A bound from hypervirial identities for a quadratic-plus-sextic potential in five dimensions

(a) A particle in five dimensions has H = −∇² + V with V = 4r⁶ + 2r² (ħ²/2m = 1). E₀ is its lowest energy. Bound E₀ from below using only the relations between the moments of an eigenstate.
(b) E₀ is its lowest energy with angular momentum ℓ = 2. The rest is as in (a).
(c) E₀ is its lowest energy with angular momentum ℓ = 3. The rest is as in (a).

Bounds are rounded outwards (lower ones down, upper ones up). Gaps and percentages come from the rounded numbers as printed.

(a) The ground state has no node, so work among radial states. Here ∇²ψ = ψ″ + 4ψ′/r, with weight r⁴.

In an eigenstate the commutator of H with rⁿ⁺¹ d/dr averages to zero. Eliminating ψ′² by the equation of motion leaves E⟨rⁿ⟩ = ⟨rⁿV + rⁿ⁺¹V′/(2n + 2)⟩ − (n(n − 3)(n + 3)/(4(n + 1)))⟨rⁿ⁻²⟩. A combination of these reads E⟨w⟩ = ⟨wU⟩, and if its weight w(r) is positive then E ≥ inf U.

Here
  n = 2: E⟨r²⟩ = ⟨8r⁸ + 8r⁴/3 + 5/6⟩
The weight w = r² gives wU = 8r⁸ + 8r⁴/3 + 5/6, and
  r²(U − 98/27) = 8r⁸ + 8r⁴/3 − 98r²/27 + 5/6 = 8(r⁴ − 1/8)² + (14/3)(r² − 7/18)² + 5/1944 ≥ 0
so E₀ ≥ 98/27 > 3.62.

Add
  n = 4: E⟨r⁴⟩ = ⟨32r¹⁰/5 + 12r⁶/5 − 7r²/5⟩
  n = 6: E⟨r⁶⟩ = ⟨40r¹²/7 + 16r⁸/7 − 81r⁴/14⟩
The weight w = r⁶ − 12r⁴/5 + 8r²/5 = r²(r² − 6/5)² + 4r²/25 gives wU = 40r¹²/7 − 384r¹⁰/25 + 528r⁸/35 − 144r⁶/25 − 319r⁴/210 + 84r²/25 + 4/3, and
  r²(5r⁴ − 12r² + 8)(U − 7) = 200r¹²/7 − 384r¹⁰/5 + 528r⁸/7 − 319r⁶/5 + 3209r⁴/42 − 196r²/5 + 20/3 = (r² − 2/5)²[(r² − 5/4)²(200r⁴/7 + 612r²/35 + 80/3) + 113r⁴/1050 + 75r²/28] + 9607r⁶/2625 + 25523r⁴/26250 ≥ 0
so E₀ ≥ 7.

Upper bound. The mean energy of any trial state is at least E₀. The state ψ = e^(−ar²/2) has ⟨rⁿ⁺²⟩/⟨rⁿ⟩ = (n + 5)/(2a), and kinetic energy 5a/2. So ⟨H⟩ = 5a/2 + 315/(2a³) + 5/a, which has a minimum near a = 3.85, and a = 4 gives E₀ ≤ 10 + 315/128 + 5/4 = 1755/128 < 13.72.

A more flexible state does better. Take ψ = (1 + 2r²)φ with φ = e^(−5r²/2), so that ψ′/φ = −10r³ − r. Averaging over the normalized φ², ⟨rⁿ⁺²⟩/⟨rⁿ⟩ = (n + 5)/10, so ⟨r²⟩ = 1/2, ⟨r⁴⟩ = 7/20, ⟨r⁶⟩ = 63/200, ⟨r⁸⟩ = 693/2000 and ⟨r¹⁰⟩ = 9009/20000. Then
  norm = ⟨4r⁴ + 4r² + 1⟩ = 7/5 + 2 + 1 = 22/5
  kinetic = ⟨100r⁶ + 20r⁴ + r²⟩ = 63/2 + 7 + 1/2 = 39
  potential = ⟨16r¹⁰ + 16r⁸ + 12r⁶ + 8r⁴ + 2r²⟩ = 9009/1250 + 693/125 + 189/50 + 14/5 + 1 = 12707/625
and E₀ ≤ (39 + 12707/625)/(22/5) = 18541/1375 < 13.49.

So 7.00 ≤ E₀ ≤ 13.49, a gap of 49% of the zero-point energy. Numerically (uncertified) E₀ ≈ 13.372. On the same scale the lower bounds 3.62 and 7.00 miss it by 73% and 48%, and the upper bounds 13.72 and 13.49 by 2.6% and 0.88%.

(b) Writing ψ = r²Yf(r), with Y a spherical harmonic, makes f a radial function in 9 dimensions, with ∇²f = f″ + 8f′/r and weight r⁸.

Eliminating f′² by the equation of motion leaves E⟨rⁿ⟩ = ⟨rⁿV + rⁿ⁺¹V′/(2n + 2)⟩ − (n(n − 7)(n + 7)/(4(n + 1)))⟨rⁿ⁻²⟩.

Here
  n = 2: E⟨r²⟩ = ⟨8r⁸ + 8r⁴/3 + 15/2⟩
The weight w = r² gives wU = 8r⁸ + 8r⁴/3 + 15/2, and
  r²(U − 61/4) = 8r⁸ + 8r⁴/3 − 61r²/4 + 15/2 = (r² − 3/4)²(8r⁴ + 12r² + 8/3) + (27/2)(r² − 2/3)² ≥ 0
so E₀ ≥ 61/4 = 15.25.

Upper bound. The state f = e^(−ar²/2) has ⟨rⁿ⁺²⟩/⟨rⁿ⟩ = (n + 9)/(2a), and kinetic energy 9a/2. So ⟨H⟩ = 9a/2 + 1287/(2a³) + 9/a, which has a minimum near a = 4.66, and a = 5 gives E₀ ≤ 45/2 + 1287/250 + 9/5 = 3681/125 < 29.45.

A more flexible state does better. Take f = (1 + 4r²)φ with φ = e^(−3r²), so that f′/φ = 2r − 24r³. Averaging over the normalized φ², ⟨rⁿ⁺²⟩/⟨rⁿ⟩ = (n + 9)/12, so ⟨r²⟩ = 3/4, ⟨r⁴⟩ = 11/16, ⟨r⁶⟩ = 143/192, ⟨r⁸⟩ = 715/768 and ⟨r¹⁰⟩ = 12155/9216. Then
  norm = ⟨16r⁴ + 8r² + 1⟩ = 11 + 6 + 1 = 18
  kinetic = ⟨576r⁶ − 96r⁴ + 4r²⟩ = 429 − 66 + 3 = 366
  potential = ⟨64r¹⁰ + 32r⁸ + 36r⁶ + 16r⁴ + 2r²⟩ = 12155/144 + 715/24 + 429/16 + 11 + 3/2 = 11053/72
and E₀ ≤ (366 + 11053/72)/18 = 37405/1296 < 28.87.

So 15.25 ≤ E₀ ≤ 28.87, a gap of 47% of the height above the bottom of the well. Numerically (uncertified) E₀ ≈ 28.763. On the same scale the lower bound misses it by 47%, and the upper bounds 29.45 and 28.87 by 2.4% and 0.37%.

(c) Writing ψ = r³Yf(r), with Y a spherical harmonic, makes f a radial function in 11 dimensions, with ∇²f = f″ + 10f′/r and weight r¹⁰.

Eliminating f′² by the equation of motion leaves E⟨rⁿ⟩ = ⟨rⁿV + rⁿ⁺¹V′/(2n + 2)⟩ − (n(n − 9)(n + 9)/(4(n + 1)))⟨rⁿ⁻²⟩.

Here
  n = 2: E⟨r²⟩ = ⟨8r⁸ + 8r⁴/3 + 77/6⟩
The weight w = r² gives wU = 8r⁸ + 8r⁴/3 + 77/6, and
  r²(U − 22) = 8r⁸ + 8r⁴/3 − 22r² + 77/6 = (r² − 3/4)²(8r⁴ + 12r² + 1/6) + 16(r² − 57/64)² + 37/768 ≥ 0
so E₀ ≥ 22.

Upper bound. Take f = φ = r e^(−3r²), so that f′/φ = 1/r − 6r. Averaging over the normalized φ², ⟨rⁿ⁺²⟩/⟨rⁿ⟩ = (n + 13)/12, so ⟨1/r²⟩ = 12/11, ⟨r²⟩ = 13/12 and ⟨r⁶⟩ = 1105/576. Then
  kinetic = ⟨36r² − 12 + 1/r²⟩ = 39 − 12 + 12/11 = 309/11
  potential = ⟨4r⁶ + 2r²⟩ = 1105/144 + 13/6 = 1417/144
and E₀ ≤ 309/11 + 1417/144 = 60083/1584 < 37.94.

So 22.00 ≤ E₀ ≤ 37.94, a gap of 42% of the height above the bottom of the well. Numerically (uncertified) E₀ ≈ 37.703. On the same scale the lower bound misses it by 42%, and the upper by 0.63%.